Delsarte–Yudin and Cohn–Woo three-point bounds for 33 particles on the sphere S⁵ with the Coulomb repulsion 1/r

N = 33 classical particles lie on the unit sphere in ℝ⁶, and r is the chord between two. The energy E sums 1/r over all 528 pairs, and E₀ is its minimum.

Bounds are rounded outwards (lower ones down, upper ones up). The percentages that pairs and triples leave or close come from the printed bounds, and shares of the slack are rounded so that they add up.

With t = x·y = 1 − r²/2, a pair has f(t) = 1/(2 − 2t)^(1/2). The zonal polynomials of S⁵ are P₁ = t, P₂ = (6t² − 1)/5, P₃ = (8t³ − 3t)/5, P₄ = (80t⁴ − 48t² + 3)/35, P₅ = (24t⁵ − 20t³ + 3t)/7, … By the addition theorem, each structure factor S_k = 1 + (2/33) Σ_pairs P_k(t) is a sum of squares. For h = Σ c_k P_k,
E = 544.5 c₀ − 16.5 h(1) + Σ_pairs (f − h) + 16.5 Σ_(k≥1) c_k S_k,
so E₀ ≥ 544.5 c₀ − 16.5 h(1) if h ≤ f and c₁, c₂, … ≥ 0.

Where should h touch f? The uniform moments are ⟨t^j⟩ = 0, 1/6, 0, 1/16, 0, … If S₁ to S_m vanished, a particle's 32 partners would have Σ t^j = 33⟨t^j⟩ − 1 = −1, 9/2, −1, 17/16, −1, … up to j = m. Rule m, the Gauss or Radau quadrature for these sums, puts w partners at each root t of a polynomial. As f's derivatives are nonnegative, its Hermite interpolant there is an h ≤ f. Each has c_k ≥ 0, and proves E₀ ≥ 16.5 Σ w f. The last column is the rule's own 1 + Σ w P_(m+1)(t), which no real configuration can make negative. All entries are calculated from the unrounded t and w.
m | polynomial | t (w) | f(t) | lower bound | S_(m+1)
1 | 32t + 1 | −1/32 (32) | 0.6963 | 367.6 | −5.4
2 | (t + 1)(62t − 7) | −1 (4.14), 0.113 (27.86) | 0.5000, 0.7508 | 379.25 | −5.0
3 | 52t² + 10t − 7 | −0.475 (13.26), 0.283 (18.74) | 0.5821, 0.8352 | 385.594 | −0.60
4 | (t + 1)(56t² + 6t − 7) | −1 (0.51), −0.411 (14.07), 0.304 (17.42) | 0.5000, 0.5952, 0.8476 | 386.017 | 1.3
At m = 5, 16t³ + 40t² + 4t − 5 has a root outside (−1, 1). Rule 4 has S₆ = 3.0, S₇ = −0.16, S₈ = 0.68, S₉ = 0.80, S₁₀ = 1.7. Imposing S_k ≥ 0 up to k = 18 gives 386.023.

For an explicit h of degree 4, round the nodes to −1, −0.4, −0.4, 0.3, 0.3 (doubled where h is tangent). Calculated unrounded and shown to 6 decimals, f's divided differences are
order 0: 0.5, 0.597614, 0.597614, 0.845154, 0.845154
order 1: 0.162691, 0.213434, 0.353629, 0.603682
order 2: 0.084572, 0.200278, 0.357219
order 3: 0.089005, 0.224201
order 4: 0.103997
h = 0.5 + 0.162691(t + 1) + 0.084572(t + 1)(t + 0.4) + 0.089005(t + 1)(t + 0.4)² + 0.103997(t + 1)(t + 0.4)²(t − 0.3)
= 0.705768 + 0.353224t + 0.288459t² + 0.245t³ + 0.103997t⁴
= 0.760345 + 0.445099 P₁ + 0.292381 P₂ + 0.153125 P₃ + 0.045499 P₄.
Here f − h = (t + 1)(t + 0.4)²(t − 0.3)² f⁽⁵⁾(ξ)/120 ≥ 0, h(1) = 1.696449 and E₀ ≥ 386.01.

Could real particles follow rule 4? Call its shells A, B, C. The polynomials ℓ_a = Σ ℓ_ak P_k that are 1 on shell a and 0 on the others are 0.0543 + 0.1395 P₁ + 1.0853 P₂, 0.3262 − 1.6527 P₁ − 1.9788 P₂, 0.6196 + 1.5131 P₁ + 0.8936 P₂. Sums of their products would be uniform averages, so a pair in shell c, at t, would carry 33 Σ ℓ_ak ℓ_bk P_k(t)/n_k − ℓ_a(1)δ_bc − ℓ_b(1)δ_ac triangles with the other sides a and b, where n_k = 1, 6, 20 counts harmonics. The table uses the unrounded t and ℓ, and takes each triangle on one of its sides.
ab on c | Gram determinant | count
AA on A | −4 | −0.625
AB on A | −1.991 | 1.614
AC on A | −0.484 | −1.478
BB on A | −0.676 | −5.051
BC on A | −0.011 | 17.505
CC on A | −0.37 | 1.393
BB on B | 0.354 | 3.963
BC on B | 0.672 | 9.289
CC on B | 0.57 | 7.494
CC on C | 0.779 | 10.327
The count is negative for AA on A, AC on A and BB on A. The count is positive, although a negative determinant forbids the triangle, for AB on A, BC on A and CC on A.

For three distinct particles x, y, z let u = x·y, v = x·z, p = y·z − uv and q = (1 − u²)(1 − v²). The zonal polynomials of the azimuths about x become Q₀ = 1, Q₁ = p, Q₂ = (5p² − q)/4, Q₃ = (7p³ − 3pq)/4, Q₄ = (21p⁴ − 14p²q + q²)/8, Q₅ = (33p⁵ − 30p³q + 5pq²)/8, … Averaged over triples, M_k[i, j] = 31⟨u^i v^j Q_k⟩ + ⟨u^(i+j) (1 − u²)^k⟩ is positive semidefinite, by the same addition theorem, and the Gram determinant requires q ≥ p². A semidefinite program adds this up to total degree D, and interval arithmetic verifies its bound.
D | moments | nearest shells t (w) with w > 0.06, uncertified | lower bound | seconds
8 | 40 | −1 (0.1), −0.85 (1), −0.39 (13.7), 0.3 (16.9), 0.43 (0.4) | 386.077 | 0.4
10 | 66 | …, −0.81 (0.9), −0.41 (11.6), −0.21 (2.4), 0.31 (16.8), 0.56 (0.1) | 386.130 | 1.2
12 | 101 | …, −0.8 (0.4), −0.56 (4.3), −0.32 (10.2), 0.15 (1.5), 0.32 (15.5) | 386.152 | 2.5
14 | 146 | …, −0.62 (2.6), −0.38 (10.4), −0.15 (1.6), 0.19 (2.9), 0.33 (14.1) | 386.169 | 2.2
16 | 203 | …, −0.44 (4.2), −0.32 (7.7), 0.09 (0.8), 0.26 (6.7), 0.34 (9.7) | 386.173 | 14

The best of 1000 numerical descents has, numerically, 3 kinds of site (20 + 12 + 1). Its pairs lie at t = −0.878 (×10), −0.509 (×6), −0.499 (×120), −0.496 (×12), −0.252 (×90), 0.095 (×30), 0.247 (×20), 0.254 (×120), 0.374 (×90), 0.397 (×30), where f = 0.5160, 0.5757, 0.5776, 0.5782, 0.6320, 0.7432, 0.8149, 0.8186, 0.8937, 0.9102 (at the unrounded t). Its verified energy gives 386.173 ≤ E₀ ≤ 386.313. Random positions average 409.76, so the correlation energy (the amount that the upper bound saves) is 23.45. Pairs alone leave 1.2% of the correlation energy. Triples close 18.6% of that at D = 8, 36.9% at D = 10, 44.5% at D = 12, 50.3% at D = 14 and 51.7% at D = 16, leaving 0.60%.

At D = 10 the gain over pairs (uncertified) falls to 86% without M₀, 16% without M₁, 40% without M₂ and 26% without M₃. It stays above 95% without any one of q ≥ p², M₄ and M₅. At D = 16, S₁ to S₈ are 0, 0.00046, 0, 0.046, 1.5, 2.3, 0.44, 0.58 in the relaxed optimum (where 0 means under 10⁻⁴) and 9.7×10⁻⁷, 0.0048, 0.0019, 0.051, 1.7, 2.0, 0.54, 0.58 in the trial. On the trial, the certificate's slack comes from M₃ (30%), penalized triangles (27%), M₂ (15%), M₁ (14%), M₄ (10%) and smaller terms (4%). No pair's slack can exceed the gap, so interval bounds on it show that a ground state has every r ≥ 0.36.